A two-dimensional donor in a disc with a harmonic potential and a Robin wall: Temple and Lehmann bounds

In effective atomic units, H = −½∇² − 2/r + 0.125r² acts in the 2D continuum region r < 1.5, with ∂ψ/∂r = −ψ at r = 1.5. States go as e^(imφ). Enclose E, the lowest level with m = 0. Levels are counted within that sector.

Bounds, including intermediate ones, are rounded outwards (lower ones down, upper ones up). Gaps and percentages come from the printed numbers.

If E < ρ ≤ E₂, the second level, then (H − E)(H − ρ) ≥ 0. That gives Temple's E ≥ ⟨H⟩ − variance/(ρ − ⟨H⟩) whenever ⟨H⟩ < ρ. A polynomial with one node whose local energy Hψ/ψ is proved to exceed −0.41 shows that E₂ does too. Rounding down, take ρ = −0.5.

Put r = 1.5x and write the radial function as f(x). On 0 < x < 1,
  Hf = [−64x f″ − 64f′ − (384 − 81x³)f]/(288x).
The measure is x dx, and f needs f′(1) = −(3/2)f(1). In two dimensions ⟨H²⟩ diverges without the cusp f′(0) = −6f(0), so that is imposed too. The first four basis functions are
  f₁ = 7 − 42x + 27x²,  Hf₁ = 32 − 36x + (63/32)x² − (189/16)x³ + (243/32)x⁴
  f₂ = 9x² − 7x³,  Hf₂ = −8 + 2x + (28/3)x² + (81/32)x⁴ − (63/32)x⁵
  f₃ = 11x³ − 9x⁴,  Hf₃ = −22x + (52/3)x² + 12x³ + (99/32)x⁵ − (81/32)x⁶
  f₄ = 13x⁴ − 11x⁵,  Hf₄ = −(416/9)x² + (394/9)x³ + (44/3)x⁴ + (117/32)x⁶ − (99/32)x⁷
i, j | ⟨fᵢ, fⱼ⟩ | ⟨fᵢ, Hfⱼ⟩ | ⟨Hfᵢ, Hfⱼ⟩
1, 1 | 319/10 | −19353/1280 | 9405373/143360
1, 2 | −143/20 | 4057/1280 | −66455693/3153920
2, 2 | 13/8 | −2221/3840 | 301358159/42577920
1, 3 | −1693/280 | 14173/8960 | −29248091/1576960
2, 3 | 39/28 | −2857/36960 | 173591687/25159680
3, 3 | 49/40 | 5773/13440 | 666043361/79073280
1, 4 | −125/24 | 18623/26880 | ≈−17.6791688
2, 4 | 437/360 | 264779/1330560 | 214705607/30191616
3, 4 | 49/45 | 572087/786240 | 318792263/31933440
4, 4 | 59/60 | 386819/362880 | ≈12.9431274

Alone, f₁ has ⟨H⟩ = −19353/40832 ≈ −0.47, which isn't below −0.5, so it gives no lower bound.
The 2×2 secular equation 1757184ε² − 5663696ε − 3197367 = 0 has roots −0.49003 and 3.7133 (rounded up), so E ≤ −0.49003.
The 3×3 secular equation ε³ + 1.319013ε² − 44.48187ε − 18.03668 ≈ 0 has roots −7.1711, −0.40215 and 6.2543 (rounded up), so E ≤ −7.1711. Lehmann's vector, which maximizes the Temple bound, is near
  f = 4f₁ + 32f₂ − 15f₃ = 28 − 168x + 396x² − 389x³ + 135x⁴,
  Hf = −128 + 250x + (1117/24)x² − (909/4)x³ + (891/8)x⁴ − (3501/32)x⁵ + (1215/32)x⁶,
with ⟨H⟩ ≈ −5.183 and variance 22.864. Subtracting 22.864/4.683 ≈ 4.88 gives E ≥ −10.07.
The 4×4 secular equation ε⁴ − 16.5077ε³ − 94.5865ε² + 841.263ε + 353.298 ≈ 0 has roots −7.9585, −0.40301, 5.7662 and 19.104 (rounded up), so E ≤ −7.9585. Lehmann's vector is near
  f = 3f₁ + 28f₂ − 24f₃ + 8f₄ = 21 − 126x + 333x² − 460x³ + 320x⁴ − 88x⁵,
  Hf = −128 + 476x − (149339/288)x² + (3857/144)x³ + (20255/96)x⁴ − (1035/8)x⁵ + 90x⁶ − (99/4)x⁷,
with ⟨H⟩ ≈ −7.943 and variance 1.444. Subtracting 1.444/7.443 ≈ 0.194 gives E ≥ −8.137.

More polynomials close the gap, which is given relative to Δ = E₂ − E ≈ 7.59:
functions | Ritz upper | Temple with Ritz's vector | Lehmann lower | gap/Δ | seconds
1 | −0.47 | no bound | no bound | – | 0.001
2 | −0.49 | no bound | no bound | – | 0.003
3 | −7.1 | −10.3 | −10.1 | 0.40 | 0.004
4 | −7.95 | −8.15 | −8.14 | 0.025 | 0.005
6 | −7.98969 | −7.99037 | −7.99031 | 8.2e-5 | 0.008
8 | −7.98973899 | −7.98974001 | −7.98973983 | 1.1e-7 | 0.01
11 | −7.9897390281317 | −7.9897390281451 | −7.9897390281413 | 1.3e-12 | 0.02

At ρ = −0.5, raising the lower bound from −8.14 to −7.9897390281413 closes 79% of the 4-function gap.

Local-energy bounds on the lowest level at four values of m:
m | lower | upper
0 | −7.9898 | −7.9897
1 | −0.6246 | −0.6245
2 | 1.3319 | 1.3320
3 | 3.5258 | 3.5259
So E lies below every level of m = 1, 2 and 3.